Three proposed lower bounds for one electron and charges 1 and 1/2 at R = 1.8

In atomic units and in the continuum, h = −∇²/2 − 1/r₁ − 1/(2r₂), with the centres fixed 1.8 apart. E is its lowest level.
Test these claims.
(a) exp(−r₁ − r₂/2) has the local energy −5/8 − (1/2)·cos θ, with θ the angle at the electron. Where r₁ = r₂ = 1.8, θ = 60°, and the electron is mostly closer, so E ≥ −5/8 − 1/4.
(b) The 1s orbital of the first centre is that atom's exact ground state, so perturbing it to first order gives E ≥ −1/2 − (1/2)·(1 − 2.8·e^(−3.6))/1.8.
(c) The first atom has at least −1/2, and by Newton's theorem its cloud feels at most (1/2)/1.8 from the other centre, so E ≥ −1/2 − (1/2)/1.8.

Final and intermediate bounds are rounded outwards (lower ones down, upper ones up) unless marked otherwise, with their coefficients and those of P rounded in the safe direction. The gap comes from the printed bounds.

1. A bound that holds. Put ξ = (r₁ + r₂)/1.8, η = (r₂ − r₁)/1.8, x = (1 − η)/2 and ψ = (ξ + c)^σ·e^(βη − pξ)P(x), with σ = 2.7/(2p) − 1. Then hψ/ψ + 2p²/1.8² = (GP/P − f)/(2r₁r₂), where y = 1/(ξ + c),
f = σ[2pc + σ + 1 − 2(p(c² − 1) + cσ)y + (σ − 1)(c² − 1)y²] and GP = x(1 − x)(4(p² − β²)P + 4βP′ − P″) + (1 − 2x)((2β − 0.9)P − P′).
By Barta's inequality, P > 0 and GP ≥ P·max f prove that h is at least −2p²/R², with R the distance between the centres. P comes from the power series, and a polynomial is nonnegative on [0, 1] if its coefficients' running sums are.
At p = 1.13, σ = 2.7/2.26 − 1 ≈ 0.19469, and c = 0.9 gives f ≤ 0.629 + 0.016y + 0.030y² ≤ 0.646 for 0 < y ≤ 1/1.9.
With β = 0.4, P = 1 − 0.746x + 0.634x² − 0.155x³ + 0.111x⁴ has GP − 0.646P = 0.002516x − 0.0011936x² − 0.001082x³ + 0.0356576x⁴ + 0.5001816x⁵ − 0.4959036x⁶, with running sums 0, 0.002516, 0.0013224, 0.0002404, 0.035898, 0.5360796, 0.040176.
So E ≥ −2·1.13²/1.8² ≥ −0.7883.

2. A trial state. Take e^(−1.06ξ)Y with Y = 1 + 0.6η + 0.3η². The volume element is (ξ² − η²)dξ dη. So for charges Z₁ and Z₂ and a decay rate w in ξ, ⟨h⟩ = 2⟨w²(ξ² − 1) + (1 − η²)Y′²/Y² − R(Z₁ + Z₂)ξ − R(Z₁ − Z₂)η⟩/(R²⟨ξ² − η²⟩), with separate averages over ξ and η. The weight e^(−2.12ξ) on ξ > 1 gives ⟨ξ⟩ = 78/53 and ⟨ξ²⟩ = 6709/2809. Also
Y² = 1 + 1.2η + 0.96η² + 0.36η³ + 0.09η⁴ and (1 − η²)Y′² = 0.36 + 0.72η − 0.72η³ − 0.36η⁴.
The weight Y² has mean 1.338 on |η| < 1, and gives ⟨η⟩ = 236/669, ⟨η²⟩ = 5651/14049 and ⟨(1 − η²)Y′²/Y²⟩ = 48/223. So
⟨h⟩ ≈ 2(1.06²·1.3884 + 0.21525 − 2.7·1.4717 − 0.9·0.35277)/(1.8²(2.3884 − 0.40224)), and ⟨h⟩ ≤ −0.7819.

3. The claims.
(a) comes to −0.875. That's true, as E ≥ −0.7883, but the argument fails. Barta's bound needs the least local energy anywhere, however unlikely the place. On the axis beyond either centre θ = 0, which gives −9/8.
(b) comes to −0.7566 (rounded down), and is false: the trial state lies at least 0.0253 below it. E is concave in the second charge, so its tangent is an upper bound.
(c) comes to −0.7778 (rounded down), and is false: the trial state lies at least 0.0041 below it. Newton's theorem needs a spherical cloud, and the electron can move towards the other centre.

Result: −0.7883 ≤ E ≤ −0.7819. The gap is 0.82% of the trial state's total binding, 0.7819.